Exactly solvable pieces for the spin-1 Heisenberg model on a modulated body-centred cubic lattice, J = (1, 1, 1/2, −1)

Spins 1 sit on an infinite body-centred cubic lattice with a periodic pattern of couplings. Its 3D cell has four sites (A1 to A3, B), and A2(0,1,−1) is A2 shifted by (0,1,−1) cells. Each cell's 16 bonds form four symmetry classes:
class 1, J₁ = 1: A1–A2, A1–A2(0,1,−1), A1–A3(0,1,0), A1–A3(−1,1,−1), A2–A3, A2–A3(−1,1,0) (making a connected net)
class 2, J₂ = 1: A1–B, A1–B(−1,1,0), A2–B(−1,0,0), A2–B(0,0,1), A3–B, A3–B(0,−1,1) (making separate nets)
class 3, J₃ = 1/2: A1–A1(1,0,0), A2–A2(1,0,0), A3–A3(1,0,0) (making chains)
class 4, J₄ = −1: B–B(1,0,0) (making chains)
H = Σ J Sᵢ·Sⱼ counts each bond once, with ħ = 1. Bound the ground-state energy per site, e.

Decimal bounds are rounded outwards (lower ones down, upper ones up). Gaps and percentages come from the printed numbers.

Let cₖ be the mean of ⟨S·S⟩ over class k. The classes have 3/2, 3/2, 3/4 and 1/4 bonds per site, so e = (3/2)c₁ + (3/2)c₂ + (3/8)c₃ − (1/4)c₄. An operator inequality on a small piece, averaged over its symmetry copies, constrains c₁, c₂, c₃ and c₄ in any state. Minimizing e under such constraints gives a lower bound. A piece's sites are numbered as listed, and a sum of spins shares its letter with its quantum number.

Single bonds allow −2 ≤ c₁, c₂, c₃, c₄ ≤ 1, so e ≥ −7, with the optimum c = (−2, −2, −2, 1).

Stars.
(a) On the six-arm star {B, A1, A3, A2(1,0,0), A2(0,0,−1), A1(1,−1,0), A3(0,1,−1)}, K = S₂+…+S₇ and T = S₁+K give S₁·K = (1/2)T(T+1) − (1/2)K(K+1) − 1, with minimum −7 at (K, T) = (6, 5) (next −6 at (5, 4), then −5 at (4, 3)). Its six bonds of class 2 give 6c₂ ≥ −7, which the last optimum's −12 violates.
(b) The six-arm star {A1, A2, B, A3(0,1,0), A2(0,1,−1), B(−1,1,0), A3(−1,1,−1)} has the levels of (a). Its bonds 1–2, 1–4, 1–5, 1–7 (class 1) and 1–3, 1–6 (class 2) give 4c₁ + 2c₂ ≥ −7, which the last optimum's −12 violates.
(c) On the eight-arm star {A1, A2, B, A1(1,0,0), A1(−1,0,0), A3(0,1,0), A2(0,1,−1), B(−1,1,0), A3(−1,1,−1)}, K = S₂+…+S₉ and T = S₁+K give S₁·K = (1/2)T(T+1) − (1/2)K(K+1) − 1, with minimum −9 at (K, T) = (8, 7) (next −8 at (7, 6), then −7 at (6, 5)). Its bonds 1–2, 1–6, 1–7, 1–9 (class 1), 1–3, 1–8 (class 2) and 1–4, 1–5 (class 3) give 4c₁ + 2c₂ + 2c₃ ≥ −9, which the last optimum's −16 violates.
By c₄ ≤ 1, (a), (b) and (c), e = (1/4)(−c₄) + (1/8)(6c₂) + (3/16)(4c₁ + 2c₂) + (3/16)(4c₁ + 2c₂ + 2c₃) ≥ −1/4 − 7/8 − 21/16 − 27/16 = −33/8, now at c = (−7/6, −7/6, −1, 1).

Complete multipartite pieces.
(d) On the square {A1, A3, A2, B} (opposite corners first), K = S₁+S₂, L = S₃+S₄ and T = K+L give K·L = (1/2)T(T+1) − (1/2)L(L+1) − (1/2)K(K+1), with minimum −6 at (K, L, T) = (2, 2, 0) (next −5 at (2, 2, 1)). Its bonds 1–3, 2–3 (class 1) and 1–4, 2–4 (class 2) give 2c₁ + 2c₂ ≥ −6, which the last optimum's −14/3 satisfies.
They gain nothing, as c = (−7/6, −7/6, −1, 1) still satisfies all 14 inequalities kept for these pieces. The others aren't listed here.

Trial states give upper bounds.
Put A2 and B down and A1 and A3 up, reversing with each step along the first, second or third axis. Then 6 of 6, 6 of 6, 3 of 3 and 1 of 1 bonds are antiparallel, so c = (−1, −1, −1, −1) and e ≤ −25/8 = −3.125.
On each antiparallel bond of class 1 or 2, with i up and j down, now apply exp(−2iθ SˣᵢSʸⱼ), and write s = sin θ, u = cos θ. These gates commute, and a partner of spin S shortens a site's mean spin by u^(2S). Summing 2S over a site's partners gives m = 12. With g = uᵐ⁻¹, a gated bond's ⟨S·S⟩ is multiplied by gᵢgⱼ + s(gᵢ + gⱼ), and any other's by u^(2S) for each partner that its ends don't share:
  c₁ = −u²² − 2su¹¹
  c₂ = −u²² − 2su¹¹
  c₃ = −u²⁴
  c₄ = −u²⁴
At s = 0.08, c ≈ (−1.08626, −1.08626, −0.92585, −0.92585) and e ≤ −3.3745.

Each row keeps the pieces above it, except in the last column. Gaps run from the exact fractions above to the −3.3745 of the gated state, relative to its magnitude.
pieces added | inequalities kept for these pieces (the strongest for each left side) | e ≥ | gap | e ≥ from these and single bonds
single bonds | 8 | −7.0000 | 107% | −7.0000
stars | 23 | −4.1250 | 22% | −4.1250
complete multipartite pieces | 14 | −4.1250 | 22% | −4.9375
The last column also rests on:
  3c₁ + 2c₂ + c₃ ≥ −8, from equal weights on the complete bipartite graph of 2 + 3 sites {A1, A2(1,0,0), A2, B, A3(0,1,0)}
  2c₁ + 3c₂ + c₃ ≥ −8, from equal weights on the complete bipartite graph of 2 + 3 sites {A1, B(−1,0,0), A2, A1(−1,0,0), A3(−1,1,−1)}
  for complete multipartite pieces, e = (1/4)(−c₄) + (9/32)(2c₁ + 2c₂) + (3/16)(3c₁ + 2c₂ + c₃) + (3/16)(2c₁ + 3c₂ + c₃) ≥ −1/4 − 27/16 − 3/2 − 3/2 = −79/16
Of the inequalities kept in all rows together, 31 aren't printed above, as no bound in the table needs them.

So −4.1250 ≤ e ≤ −3.3745. The gated state leaves slack 1.9259 in c₄ ≤ 1, 0.4824 in (a), 0.4824 in (b) and 0.6307 in (c). Multiplied by 1/4, 1/8, 3/16 and 3/16, that is 64%, 8%, 12% and 16% of the gap of 0.7505. With e ≤ −3.3745, single bonds and the lettered inequalities force −1.667 ≤ c₁ ≤ −0.416; −1.167 ≤ c₂ ≤ −0.166.

Varying J₂ alone also uses:
  4c₁ ≥ −5, from equal weights on the four-arm star {A1, A2, A3(0,1,0), A2(0,1,−1), A3(−1,1,−1)}
  4c₁ + 2c₃ ≥ −7, from equal weights on the six-arm star {A1, A2, A1(1,0,0), A1(−1,0,0), A3(0,1,0), A2(0,1,−1), A3(−1,1,−1)}
The bound is then a broken line:
J₂ | optimal c | e ≥
0 to 1/2 | (−5/4, −1, −1, 1) | −5/2 − (3/2)J₂
1/2 to 2 | (−7/6, −7/6, −1, 1) | −19/8 − (7/4)J₂